Which solvable potential comes closest to the Debye-screened Cornell potential for strangeonium?

In the continuum in three dimensions, H = −2∇² + V(r), in GeV and GeV⁻¹, for two quarks of mass 0.5, with V(r) = −0.5e^(−0.1r)/r + 2(1 − e^(−0.1r)). With n radial nodes, bound the levels (n = 0, ℓ = 3), (n = 2, ℓ = 1), (n = 0, ℓ = 4) and (n = 2, ℓ = 3) by pointwise comparison with solvable potentials. Errors, in brackets, are relative to the binding energy below V(∞) = 2.

Bounds are rounded outwards (lower ones down, upper ones up). Errors and the gap come from the printed numbers.

Let U be V plus the centrifugal term. If U − W ≥ c everywhere, min–max puts each level above c plus W's level, and U − W ≤ c puts it below. Each c is proved in interval arithmetic, for rounded parameters. Only some of the forms tried are listed. On each side the last is the best, leaving aside any that barely improves on a simpler one. Errors are measured from the middle of the node count's interval.

For n = 0, ℓ = 3, U = −0.5e^(−0.1r)/r + 2(1 − e^(−0.1r)) + 24/r², and a validated node count gives 1.59782 < E < 1.59783.
- The Coulomb form, W = 2[s(s − 1)/r² − b/r], has the level 2[−b²/(2n + 2s)²]. With s = 4 and b = 3.52: W = 24/r² − 7.04/r and U − W ≥ 1.9464, tightest at r ≈ 9.1. Adding 2[−(3.52/8)²] ≈ −0.3872 gives E ≥ 1.559 (9.7%).
- The Pöschl–Teller form, W = 2[α²s(s − 1)/sinh²(αr) − α²b(b + 1) sech²(αr)], has the level 2[−α²(b − s − 2n)²] if b > s + 2n. With α = 0.091, s = 3.56 and b = 7.42: W = 0.1509394432/sinh²(0.091r) − 1.0347341368 sech²(0.091r) and U − W ≥ 1.84184, tightest at r ≈ 12. Adding 2[−(0.091·3.86)²] ≈ −0.24677 gives E ≥ 1.5950 (0.70%).
- From below, the search found no gain from moving s away from 4 in the Coulomb form.
- Pöschl–Teller, with α = 0.082, s = 4 and b = 9.36: W = 0.161376/sinh²(0.082r) − 1.3040471808 sech²(0.082r) and U − W ≤ 2.0035, tightest at r ≈ 9.5 and 74. Adding 2[−(0.082·5.36)²] ≈ −0.3864 gives E ≤ 1.618 (5.0%).
- Kratzer, with s = 5.92 and b = 7.35: W = 58.2528/r² − 14.7/r and U − W ≤ 2.3758, tightest at r ≈ 8.1 and 18. Adding 2[−(7.35/11.84)²] ≈ −0.77073 gives E ≤ 1.6051 (1.8%).
- The trigonometric Rosen–Morse form, W = 2[s(s − 1)α²/sin²(αr) − bα cot(αr)], has the level 2[−b²/(2n + 2s)² + α²(n + s)²] inside a wall at π/α. With α = 0.059, s = 5.15 and b = 5.04: W = 0.148795345/sin²(0.059r) − 0.59472 cot(0.059r) and U − W ≤ 1.89498, tightest at r ≈ 6.5 and 12. Adding 2[0.30385² − (5.04/10.3)²] ≈ −0.29422 gives E ≤ 1.6008 (0.74%).
The gap is 1.4%. This is how far the two best curves lie from U:
r | 5 | 7.2 | 9.9 | 13 | 17
probability inside r | 2% | 15% | 50% | 84% | 98%
Pöschl–Teller, below | 0.01061 | 0.00092 | 0.00141 | 0.00027 | 0.01211
trigonometric Rosen–Morse, above | 0.01179 | 0.00056 | 0.00166 | 0.00045 | 0.01266

For n = 2, ℓ = 1, U = −0.5e^(−0.1r)/r + 2(1 − e^(−0.1r)) + 4/r², and a validated node count gives 1.7463 < E < 1.7464.
- Pöschl–Teller, with α = 0.094, s = 1.67 and b = 8.25: W = 0.0197732008/sinh²(0.094r) − 1.3485945 sech²(0.094r) and U − W ≥ 1.8429, tightest at r ≈ 2.9 and 16. Adding 2[−(0.094·2.58)²] ≈ −0.1176 gives E ≥ 1.725 (8.4%).
- Pöschl–Teller, with α = 0.073, s = 2 and b = 10.2: W = 0.021316/sinh²(0.073r) − 1.21756992 sech²(0.073r) and U − W ≤ 2.0047, tightest at r ≈ 12 and 100. Adding 2[−(0.073·4.2)²] ≈ −0.1880 gives E ≤ 1.817 (28%).
- Kratzer, with s = 4.21 and b = 6.22: W = 27.0282/r² − 12.44/r and U − W ≤ 2.2951, tightest at r ≈ 5.3 and 24. Adding 2[−(6.22/12.42)²] ≈ −0.5016 gives E ≤ 1.794 (19%).
- Trigonometric Rosen–Morse, with α = 0.064, s = 3.15 and b = 3.8: W = 0.05548032/sin²(0.064r) − 0.4864 cot(0.064r) and U − W ≤ 1.8276, tightest at r ≈ 3.4 and 17. Adding 2[0.3296² − (3.8/10.3)²] ≈ −0.0549 gives E ≤ 1.773 (11%).

For n = 0, ℓ = 4, U = −0.5e^(−0.1r)/r + 2(1 − e^(−0.1r)) + 40/r², and a validated node count gives 1.75544 < E < 1.75545.
- Pöschl–Teller, with α = 0.08, s = 4.43 and b = 8.11: W = 0.19449472/sinh²(0.08r) − 0.94569088 sech²(0.08r) and U − W ≥ 1.92706, tightest at r ≈ 8.3 and 15. Adding 2[−(0.08·3.68)²] ≈ −0.17334 gives E ≥ 1.7537 (0.71%).
- Pöschl–Teller, with α = 0.076, s = 5 and b = 9.54: W = 0.23104/sinh²(0.076r) − 1.1615720832 sech²(0.076r) and U − W ≤ 2.0067, tightest at r ≈ 12 and 64. Adding 2[−(0.076·4.54)²] ≈ −0.2381 gives E ≤ 1.769 (5.5%).
- Kratzer, with s = 6.74 and b = 7.62: W = 77.3752/r² − 15.24/r and U − W ≤ 2.39644, tightest at r ≈ 9.3 and 16. Adding 2[−(7.62/13.48)²] ≈ −0.63909 gives E ≤ 1.7574 (0.80%).
- Trigonometric Rosen–Morse, with α = 0.026, s = 6.51 and b = 6.9: W = 0.0484963752/sin²(0.026r) − 0.3588 cot(0.026r) and U − W ≤ 2.26145, tightest at r ≈ 8.6 and 15. Adding 2[0.16926² − (6.9/13.02)²] ≈ −0.50440 gives E ≤ 1.7571 (0.68%).

For n = 2, ℓ = 3, U = −0.5e^(−0.1r)/r + 2(1 − e^(−0.1r)) + 24/r², and a validated node count gives 1.93014 < E < 1.93015.
- Pöschl–Teller, with α = 0.071, s = 3.32 and b = 9.57: W = 0.0776555968/sinh²(0.071r) − 1.0198437018 sech²(0.071r) and U − W ≥ 1.97382, tightest at r ≈ 6.4 and 25. Adding 2[−(0.071·2.25)²] ≈ −0.05104 gives E ≥ 1.9227 (11%).
- Pöschl–Teller, with α = 0.067, s = 4 and b = 10.2: W = 0.107736/sinh²(0.067r) − 1.02564672 sech²(0.067r) and U − W ≤ 2.00406, tightest at r ≈ 16 and 70. Adding 2[−(0.067·2.2)²] ≈ −0.04345 gives E ≤ 1.9607 (44%).
- Kratzer, with s = 5.48 and b = 6.45: W = 49.1008/r² − 12.9/r and U − W ≤ 2.31074, tightest at r ≈ 5.7 and 23. Adding 2[−(6.45/14.96)²] ≈ −0.37178 gives E ≤ 1.9390 (13%).
- The Eckart form, W = 2[s(s − 1)α²/sinh²(αr) − bα coth(αr)], has the level 2[−b²/(2n + 2s)² − α²(n + s)²] if b > 2α(n + s)². With α = 0.028, s = 5.89 and b = 7.59: W = 0.0451616928/sinh²(0.028r) − 0.42504 coth(0.028r) and U − W ≤ 2.49744, tightest at r ≈ 6.8 and 26. Adding 2[−(7.59/15.78)² − 0.22092²] ≈ −0.56031 gives E ≤ 1.9372 (10%).

By these comparisons, the step from (n = 0, ℓ = 3) up to (n = 2, ℓ = 1) is between 0.124 and 0.178, which proves their order.